Binary alloy on the fcc lattice, with V₁, V₂, V₃ and W

The infinite fcc lattice consists of the integer points (x, y, z) with x + y + z even, with metric R² = x² + y² + z². Each site has an occupation n = 0 or 1, and H = Σ V nᵢnⱼ + Σ W nᵢnⱼnₖ, counting each pair once, with couplings labelled by symmetry class. A solute atom has n = 1, and a host atom n = 0. W acts on every image of the right triangle (0,0,0), (2,0,0), (1,1,0) (12 per site).

class | R² | example | pairs per site
1 | 2 | (0,0,0) to (1,1,0) | 6
2 | 4 | (0,0,0) to (2,0,0) | 3
3 | 6 | (0,0,0) to (2,1,1) | 12

Bound the least energy per site E₀ at each concentration θ from 0 to 1, for (V₁, V₂, V₃, W) = (12, −3, 2, −1), (5, −2, 3, −1), (8, 3, 2, −2) and (5, −1, 5, −3).

With spatial averages θ = ⟨n⟩, P = ⟨nᵢnⱼ⟩ and T = ⟨nᵢnⱼnₖ⟩, the energy per site is E = 6V₁P₁ + 3V₂P₂ + 12V₃P₃ + 12WT. An inequality that holds in every state of a small cluster can be averaged over all the cluster's symmetry images. That makes it a linear constraint on these moments in any configuration, periodic or not. Below, a, b, c, … are the values on a cluster's sites, in order, and brackets give the classes of their pairs. Coexisting domains of two structures attain the chord between their points (θ, E). Kanamori's method proves a chord to be E₀ by writing E minus the chord as a sum of nonnegative terms.

For (12, −3, 2, −1), E = 72P₁ − 9P₂ + 24P₃ − 12T. A search of periodic cells suggests these structures, with moments (θ, P₁, P₂, P₃, T):
I: the pure host; (0, 0, 0, 0, 0); E = 0
II: solute atoms only at (0,0,0), with periods (2,0,0), (0,2,0), (0,0,2) (4-site cell, L1₂ order); (1/4, 0, 1/4, 0, 0); E = −9/4
III: solute atoms only where y ≡ 0 mod 2 (2-site cell, L1₀ order); (1/2, 1/6, 1/2, 1/6, 1/6); E = 19/2
IV: host atoms only at (0,0,0), with periods (2,0,0), (0,2,0), (0,0,2) (4-site cell, L1₂ order); (3/4, 1/2, 3/4, 1/2, 1/2); E = 141/4
V: the pure solute; (1, 1, 1, 1, 1); E = 75

On the pair a (0,0,0), b (2,0,0) [in class 2], L₁ = ⟨b(1−a)⟩ = θ − P₂ ≥ 0.
On the right triangle a (0,0,0), b (2,0,0), c (1,1,0) [ac, bc in class 1; abc in T], ⟨ac(1−b) + bc(1−a)⟩ = 2P₁ − 2T, so L₂ = P₁ − T ≥ 0.
Chord I–II is exact, as E + 9θ = 9L₁ + 12L₂ + 60P₁ + 24P₃ ≥ 0.
On the tetrahedron a (0,−1,−1), b (2,0,0), c (1,1,0), d (1,0,1) [bc, bd, cd in class 1; ab, ac, ad in 3], the integer N = a+b+c+d has ⟨N⟩ = 4θ and ⟨N²⟩ = 4θ + 6P₁ + 6P₃, so (N−1)(N−2) ≥ 0 gives L₃ = 1 − 4θ + 3P₁ + 3P₃ ≥ 0.
On the regular tetrahedron a (0,0,0), b (1,1,0), c (1,0,1), d (0,1,1) [all pairs in class 1], N = a+b+c+d has ⟨N⟩ = 4θ and ⟨N²⟩ = 4θ + 12P₁, so (N−1)(N−2) ≥ 0 gives L₄ = 1 − 4θ + 6P₁ ≥ 0.
Chord II–III is exact, as E − (47θ − 14) = 9L₁ + 12L₂ + 8L₃ + 6L₄ ≥ 0.
On the sites of L₃, N = a+b+c+d has ⟨N⟩ = 4θ and ⟨N²⟩ = 4θ + 6P₁ + 6P₃, so (N−2)(N−3) ≥ 0 gives L₅ = 3 − 8θ + 3P₁ + 3P₃ ≥ 0.
On the sites of L₄, N = a+b+c+d has ⟨N⟩ = 4θ and ⟨N²⟩ = 4θ + 12P₁, so (N−2)(N−3) ≥ 0 gives L₆ = 3 − 8θ + 6P₁ ≥ 0.
Chord III–IV is exact, as E − (103θ − 42) = 9L₁ + 12L₂ + 8L₅ + 6L₆ ≥ 0.
On (0,0,0), (2,1,1) [in class 3], L₇ = ⟨(1−a)(1−b)⟩ = 1 − 2θ + P₃ ≥ 0.
On (0,0,0), (1,1,0) [in class 1], L₈ = ⟨(1−a)(1−b)⟩ = 1 − 2θ + P₁ ≥ 0.
Chord IV–V is exact, as E − (159θ − 84) = 9L₁ + 12L₂ + 24L₇ + 60L₈ ≥ 0.

The formation energies E − 75θ are −21 (II), −28 (III) and −21 (IV). A linear program at fixed θ also bounds E₀, starting from the range that the one-site moment leaves each term alone (Fréchet's inequalities). The table gives its bound at the θ of II, III and IV as larger clusters are admitted, and the worst gap there, relative to the 43/4 by which III beats a random arrangement with the same θ, which has E = 81/4.

θ | 1/4 | 1/2 | 3/4 | gap
each term alone (Fréchet) | −21/4 | −21/2 | 129/4 | 186%
plus L on ≤ 3 sites | −9/4 | −9/2 | 141/4 | 130%
plus L on ≤ 4 sites | −9/4 | 19/2 | 141/4 | 0

For (5, −2, 3, −1), E = 30P₁ − 6P₂ + 36P₃ − 12T. The candidates are:
I: θ = 0, E = 0
II: θ = 1/4, E = −3/2
VI: solute atoms only where z ≡ 0 mod 3 (3-site cell, space group I4/mmm); (1/3, 1/9, 2/9, 0, 1/9); E = 2/3
III: θ = 1/2, E = 6
IV: θ = 3/4, E = 45/2
V: θ = 1, E = 48

Chord I–II is exact, as E + 6θ = 6L₁ + 12L₂ + 18P₁ + 36P₃ ≥ 0.
On (0,0,0), (2,0,0), (0,1,1) [ac in 1; ab in 2; bc in 3], (b+c−a)(b+c−a−1) ≥ 0 gives L₉ = θ − P₁ − P₂ + P₃ ≥ 0.
Chord II–VI is exact, as E − (26θ − 8) = 12L₂ + 8L₃ + 6L₉ + 6P₃ ≥ 0.
On (1,2,−1), (0,0,0), (2,1,1) [all pairs in class 3], (a+b+c−1)(a+b+c−2) ≥ 0 gives L₁₀ = 1 − 3θ + 3P₃ ≥ 0.
Chord VI–III is exact, as E − (32θ − 10) = 12L₂ + 8L₃ + 6L₉ + 2L₁₀ ≥ 0.
On a (0,1,−1), b (−1,−1,0), c (0,0,0), d (2,0,0), e (1,0,1), add these lines, whose means follow the arrows:
  −(c + d) − 2(a + b + e) → −8θ
  bc + ce + de → 3P₁
  ab + ad + ae + be → 4P₃
  −cde → −T
Over 2⁵ states the least sum is −3, so L₁₁ = 3 − 8θ + 3P₁ + 4P₃ − T ≥ 0.
Chord III–IV is exact, as E − (66θ − 27) = 9L₂ + 6L₅ + 6L₉ + 3L₁₁ ≥ 0.
Chord IV–V is exact, as E − (102θ − 54) = 6L₁ + 12L₂ + 36L₇ + 18L₈ ≥ 0.
The formation energies E − 48θ are −27/2 (II), −46/3 (VI), −18 (III) and −27/2 (IV). At θ = 1/2 the linear program's bound, with Fréchet's inequalities always kept, drops from 6 to 5 without L₂. No other single L matters there.

For (8, 3, 2, −2), E = 48P₁ + 9P₂ + 24P₃ − 24T. The candidates are:
I: θ = 0, E = 0
VII: solute atoms only at (0,0,0), with periods (2,2,0), (2,0,2), (0,2,2) (8-site cell, space group Fm-3m); (1/8, 0, 0, 0, 0); E = 0
II: θ = 1/4, E = 9/4
VI: θ = 1/3, E = 14/3
III: θ = 1/2, E = 25/2
IV: θ = 3/4, E = 123/4
V: θ = 1, E = 57

Chord I–VII is exact, as E = 24L₂ + 24P₁ + 9P₂ + 24P₃ ≥ 0.
On a (1,0,−1), b (1,−1,0), c (0,0,0), d (2,0,0), e (1,1,0), f (0,−1,1), g (1,0,1), k (0,1,1), add:
  −2(a + b + c + d + e + f + g + k) → −16θ
  2(ab + ac + ad + ae + bc + bd + bf + bg + ce + cf + cg + ck + de + dg + eg + ek + fg + gk) → 36P₁
  2(ag + be + cd + fk) → 8P₂
  2(af + ak + bk + df + dk + ef) → 12P₃
  −(acg + cdg) − 2(abe + abg + acd + adg + aeg + bcd + bde + cde + cfk + fgk) → −22T
Over 2⁸ states the least sum is −2, so L₁₂ = 1 − 8θ + 18P₁ + 4P₂ + 6P₃ − 11T ≥ 0.
Chord VII–II is exact, as E − (18θ − 9/4) = (9/4)L₁₂ + (15/2)P₁ + (21/2)P₃ + (3/4)T ≥ 0.
On a (0,0,0), b (1,1,0), c (2,1,1), d (1,2,1), e (0,0,2) [ab, bc, bd, cd in 1; ae in 2; ac, ad, be, ce, de in 3], N = a+b+c+d+e has ⟨N⟩ = 5θ and ⟨N²⟩ = 5θ + 8P₁ + 2P₂ + 10P₃, so (N−1)(N−2) ≥ 0 gives L₁₃ = 1 − 5θ + 4P₁ + P₂ + 5P₃ ≥ 0.
Chord II–VI is exact, as E − (29θ − 5) = (21/5)L₂ + (7/5)L₃ + (9/5)L₁₂ + (9/5)L₁₃ ≥ 0.
On the regular octahedron a (1,0,−1), b (1,−1,0), c (0,0,0), d (2,0,0), e (1,1,0), f (1,0,1), add:
  −4(a + b + c + d + e + f) → −24θ
  4(ab + ac + ad + ae + bc + bd + bf + ce + cf + de + df + ef) → 48P₁
  4(af + be + cd) → 12P₂
  −3(abe + abf + acd + acf + adf + aef + bcd + bce + bde + bef + cde + cdf) → −36T
Over 2⁶ states the least sum is −4, so L₁₄ = 1 − 6θ + 12P₁ + 3P₂ − 9T ≥ 0.
On a (1,0,−1), b (0,1,−1), c (1,−1,0), d (2,0,0), e (−1,1,0), f (0,2,0), g (1,0,1), k (0,1,1), add:
  −2(a + b + c + d + e + f + g + k) → −16θ
  2(cd + ef) + ac + ad + be + bf + cg + dg + ek + fk → 12P₁
  ag + bk → 2P₂
  ae + af + ak + bc + bd + bg + ck + dk + eg + fg → 10P₃
  −(acg + adg + bek + bfk) → −4T
Over 2⁸ states the least sum is −4, so L₁₅ = 2 − 8θ + 6P₁ + P₂ + 5P₃ − 2T ≥ 0.
Chord VI–III is exact, as E − (47θ − 11) = 2L₃ + L₁₀ + 2L₁₄ + 3L₁₅ ≥ 0.
On a (0,1,−1), b (1,−1,0), c (0,0,0), d (2,0,0), e (1,1,0), f (1,0,1), add:
  −2(c + e) − 4(a + b + d + f) → −20θ
  2(bc + bd + bf + ce + cf + de + df + ef) → 16P₁
  2(be + cd) → 4P₂
  2(ab + ad + af) → 6P₃
  −(bce + cde) − 2(bcd + bde + bef + cdf) → −10T
Over 2⁶ states the least sum is −6, so L₁₆ = 3 − 10θ + 8P₁ + 2P₂ + 3P₃ − 5T ≥ 0.
Chord III–IV is exact, as E − (73θ − 24) = (3/5)L₁ + (16/5)L₅ + (24/5)L₁₆ ≥ 0.
On (0,0,0), (2,0,0), (1,1,0) [ac, bc in 1; ab in 2; abc in T], L₁₇ = ⟨(1−a)(1−b)(1−c)⟩ = 1 − 3θ + 2P₁ + P₂ − T ≥ 0.
Chord IV–V is exact, as E − (105θ − 48) = 15L₁ + 24L₇ + 24L₁₇ ≥ 0.
The formation energies E − 57θ are −57/8 (VII), −12 (II), −43/3 (VI), −16 (III) and −12 (IV).

For (5, −1, 5, −3), E = 30P₁ − 3P₂ + 60P₃ − 36T. The candidates are:
I: θ = 0, E = 0
VI: θ = 1/3, E = −4/3
III: θ = 1/2, E = 15/2
IV: θ = 3/4, E = 99/4
V: θ = 1, E = 51

On the centred triangle a (0,1,−1), b (−1,−1,0), c (0,0,0), d (1,0,1) [ac, bc, cd in 1; ab, ad, bd in 3], N = a+b−c+d has ⟨N⟩ = 2θ and ⟨N²⟩ = 4θ − 6P₁ + 6P₃, so N(N−1) ≥ 0 gives L₁₈ = θ − 3P₁ + 3P₃ ≥ 0.
Chord I–VI is exact, as E + 4θ = 36L₂ + 3L₉ + L₁₈ + 54P₃ ≥ 0.
On a (1,0,−1), b (1,−1,0), c (0,0,0), d (2,0,0), e (1,1,0), f (1,0,1), g (0,1,1), add:
  c + e + f − 4g − 6(a + b + d) → −19θ
  6(ab + ad + bd) + 2(ce + cf + ef) + ac + ae + bc + bf + de + df − 3(cg + eg + fg) → 21P₁
  af + be + cd → 3P₂
  5(ag + bg + dg) → 15P₃
  −(acf + aef + bce + bef + cde + cdf) − 3(abe + abf + acd + adf + bcd + bde) → −24T
Over 2⁷ states the least sum is −6, so L₁₉ = 6 − 19θ + 21P₁ + 3P₂ + 15P₃ − 24T ≥ 0.
Chord VI–III is exact, as E − (53θ − 19) = 24L₂ + (9/2)L₉ + 16L₁₀ + (1/2)L₁₉ ≥ 0.
On a (0,1,−1), b (1,−1,0), c (0,0,0), d (2,0,0), e (−1,1,0), f (1,1,0), g (0,2,0), k (1,0,1), add:
  c + f − (e + g) − 2(a + b + d + k) → −8θ
  2(bd + cf) + bk + dk + eg − (ac + af) → 5P₁
  2(ab + ad) + ak + ek + gk → 7P₃
  −(bcd + bdf + bfk + cdk + cef + cfg) → −6T
Over 2⁸ states the least sum is −3, so L₂₀ = 3 − 8θ + 5P₁ + 7P₃ − 6T ≥ 0.
On the sites of L₂₀, add:
  4(c + f) − 3(b + d + e + g) − 4(a + k) → −12θ
  3(bd + eg) + ae + ag + bk + dk − 2(ac + af + ck + fk) → 2P₁
  −(bf + cd + cg + ef) → −4P₂
  3(ab + ad + ek + gk) + 2ak → 14P₃
  −(bcd + bdf + ceg + efg) → −4T
Over 2⁸ states the least sum is −6, so L₂₁ = 3 − 6θ + P₁ − 2P₂ + 7P₃ − 2T ≥ 0.
On a cluster of 10 sites, optimized weights (not listed), checked on all 2¹⁰ states, give L₂₂ = 4 − 9θ + 2P₁ − P₂ + 9P₃ − 4T ≥ 0.
Chord III–IV is not proved: E − (69θ − 628/23) = (28/23)L₁₀ + (30/23)L₁₁ + (201/46)L₂₀ + (27/46)L₂₁ + (42/23)L₂₂ ≥ 0 falls 7/23 short, at moments (41/69, 1/3, 35/69, 6/23, 20/69) for which no structure was found.
On the tetrahedron a (0,0,0), b (2,0,0), c (1,1,0), d (0,−1,1) [ad, bc in 1; bd, cd in 3; abc in T], L₂₃ = ⟨a(1−c)(1−d) + a(1−b)(1−d) + bcd(1−a) + (1−a)(1−b)(1−c)(1−d)⟩ = 1 − 2θ + 2P₃ − T ≥ 0.
Chord IV–V is exact, as E − (105θ − 54) = 3L₁ + 6L₂ + 24L₈ + 30L₂₃ ≥ 0.
The formation energies E − 51θ are −55/3 (VI), −18 (III) and −27/2 (IV). At θ = 1/2 the linear program's bound drops from 15/2 to 603/86 without L₁₀. No other single L matters there.

The searches whose results were kept took 3 s.